Temple–Kato bounds from the top down for a hindered plane rotor

(a) A plane rotor has H = −d²/dθ² + V with V = −(1/10) cos 2θ + (1/2) cos 3θ, on 2π-periodic functions and in units of its rotational constant. E₀ < E₁ < … are its levels among states odd in θ. Starting from a crude lower bound on E₂, enclose E₁ and then E₀.
(b) As in (a), with V = −(1/5) cos 2θ + (1/2) cos 3θ.

Bounds are rounded outwards (lower ones down, upper ones up), and energy variances are rounded up. Gaps and percentages come from the rounded numbers as printed.

(a) Writing ψ = f(θ) sin θ turns H into −∇² + V on f, where ∇²f = f″ + 2f′ cot θ, with weight sin²θ, and V gains the constant 1. With c = cos θ ∈ [−1, 1] and the constant 1 included, V = 2c³ − c²/5 − 3c/2 + 11/10.

Without V, level n is n(n + 2). Since
  V − 2/5 = 2c³ − c²/5 − 3c/2 + 7/10 = (c + 1)[2(c − 11/20)² + 19/200] ≥ 0
min–max gives E₂ ≥ 8 + 2/5 = 42/5.

Write η for a state's mean energy and σ² for its variance. For χ = c − 1/20, (H − 4)χ = 2c⁴ − 3c³/10 − 149c²/100 + 7c/40 + 29/200. Averaging over the normalized measure, ⟨cⁿ⁺²⟩/⟨cⁿ⟩ = (n + 1)/(n + 4) and odd moments vanish, so ⟨c²⟩ = 1/4, ⟨c⁴⟩ = 1/8, ⟨c⁶⟩ = 5/64 and ⟨c⁸⟩ = 7/128. Then
  ‖χ‖² = ⟨c² − c/10 + 1/400⟩ = 1/4 + 1/400 = 101/400
  (χ, (H − 4)χ) = ⟨2c⁵ − 2c⁴/5 − 59c³/40 + 499c²/2000 + 109c/800 − 29/4000⟩ = −1/20 + 499/8000 − 29/4000 = 41/8000
  ‖(H − 4)χ‖² = ⟨4c⁸ − 6c⁷/5 − 587c⁶/100 + 797c⁵/500 + 26951c⁴/10000 − 1217c³/2000 − 16059c²/40000 + 203c/4000 + 841/40000⟩ = 7/32 − 587/1280 + 26951/80000 − 16059/160000 + 841/40000 = 177/10000
so η₁ = 4 + (41/8000)/(101/400) = 8121/2020 and σ₁² = (177/10000)/(101/400) − (41/2020)² < 0.0697. As (H − E₁)(H − 42/5) ≥ 0, E₁ ≥ 8121/2020 − 0.0697/(42/5 − 8121/2020) > 4.0043.

Now E₁ ≥ 4 serves in Temple's inequality for the lowest level. For f = 1 + c/4, (H − 1)f = c⁴/2 + 39c³/20 − 23c²/40 − 29c/40 + 1/10. With the same moments,
  ‖f‖² = ⟨c²/16 + c/2 + 1⟩ = 1/64 + 1 = 65/64
  (f, (H − 1)f) = ⟨c⁵/8 + 79c⁴/80 + 289c³/160 − 121c²/160 − 7c/10 + 1/10⟩ = 79/640 − 121/640 + 1/10 = 11/320
  ‖(H − 1)f‖² = ⟨c⁸/4 + 39c⁷/20 + 1291c⁶/400 − 1187c⁵/400 − 767c⁴/320 + 979c³/800 + 657c²/1600 − 29c/200 + 1/100⟩ = 7/512 + 1291/5120 − 767/2560 + 657/6400 + 1/100 = 2019/25600
so η = 1 + (11/320)/(65/64) = 336/325 and σ² = (2019/25600)/(65/64) − (11/325)² < 0.0766. Thus E₀ ≥ 336/325 − 0.0766/(4 − 336/325) > 1.0080.

Since E₀ ≤ 336/325, also (H − 336/325)(H − E₁) ≥ 0, and χ gives Kato's E₁ ≤ 8121/2020 + 0.0697/(8121/2020 − 336/325) < 4.0437.

So 1.0080 ≤ E₀ ≤ 1.0339, a gap of 1.6% of the height above the bottom of the well (1.62). Numerically (uncertified) E₀ ≈ 1.02463. On the same scale the lower bound misses it by 1.0%, and the upper by 0.57%. The interval 4.0043 ≤ E₁ ≤ 4.0437, around the numerical 4.01766, is 1.3% of the numerical spacing.

(b) With c = cos θ ∈ [−1, 1] and the constant 1 included, V = 2c³ − 2c²/5 − 3c/2 + 6/5.

Without V, level n is n(n + 2). Since
  V − 3/10 = 2c³ − 2c²/5 − 3c/2 + 9/10 = (c + 1)[2(c − 3/5)² + 9/50] ≥ 0
min–max gives E₂ ≥ 8 + 3/10.

For χ = c, (H − 4)χ = 2c⁴ − 2c³/5 − 3c²/2 + c/5. Averaging over the normalized measure, ⟨cⁿ⁺²⟩/⟨cⁿ⟩ = (n + 1)/(n + 4) and odd moments vanish, so ⟨c²⟩ = 1/4, ⟨c⁴⟩ = 1/8, ⟨c⁶⟩ = 5/64 and ⟨c⁸⟩ = 7/128. Then
  ‖χ‖² = ⟨c²⟩ = 1/4
  (χ, (H − 4)χ) = ⟨2c⁵ − 2c⁴/5 − 3c³/2 + c²/5⟩ = −1/20 + 1/20 = 0
  ‖(H − 4)χ‖² = ⟨4c⁸ − 8c⁷/5 − 146c⁶/25 + 2c⁵ + 209c⁴/100 − 3c³/5 + c²/25⟩ = 7/32 − 73/160 + 209/800 + 1/100 = 27/800
so η₁ = 4 and σ₁² = (27/800)/(1/4) = 27/200. As (H − E₁)(H − 83/10) ≥ 0, E₁ ≥ 4 − (27/200)/(83/10 − 4) = 3413/860 > 3.968.

Now E₁ ≥ 31/8 serves in Temple's inequality for the lowest level. For f = 1 + c/3, (H − 1)f = 2c⁴/3 + 28c³/15 − 9c²/10 − 13c/30 + 1/5. With the same moments,
  ‖f‖² = ⟨c²/9 + 2c/3 + 1⟩ = 1/36 + 1 = 37/36
  (f, (H − 1)f) = ⟨2c⁵/9 + 58c⁴/45 + 47c³/30 − 47c²/45 − 11c/30 + 1/5⟩ = 29/180 − 47/180 + 1/5 = 1/10
  ‖(H − 1)f‖² = ⟨4c⁸/9 + 112c⁷/45 + 514c⁶/225 − 886c⁵/225 − 487c⁴/900 + 229c³/150 − 31c²/180 − 13c/75 + 1/25⟩ = 7/288 + 257/1440 − 487/7200 − 31/720 + 1/25 = 317/2400
so η = 1 + (1/10)/(37/36) = 203/185 and σ² = (317/2400)/(37/36) − (18/185)² < 0.12. Thus E₀ ≥ 203/185 − 0.12/(31/8 − 203/185) > 1.054.

Since E₀ ≤ 203/185, also (H − 203/185)(H − E₁) ≥ 0, and χ gives Kato's E₁ ≤ 4 + (27/200)/(4 − 203/185) = 28973/7160 < 4.047.

So 1.054 ≤ E₀ ≤ 1.098, a gap of 2.5% of the height above the bottom of the well (1.77). Numerically (uncertified) E₀ ≈ 1.0735. On the same scale the lower bound misses it by 1.1%, and the upper by 1.4%. The interval 3.968 ≤ E₁ ≤ 4.047, around the numerical 4.0172, is 2.7% of the numerical spacing. Note that η₁ ≈ 4.0000 lies below E₁, so it is no upper bound.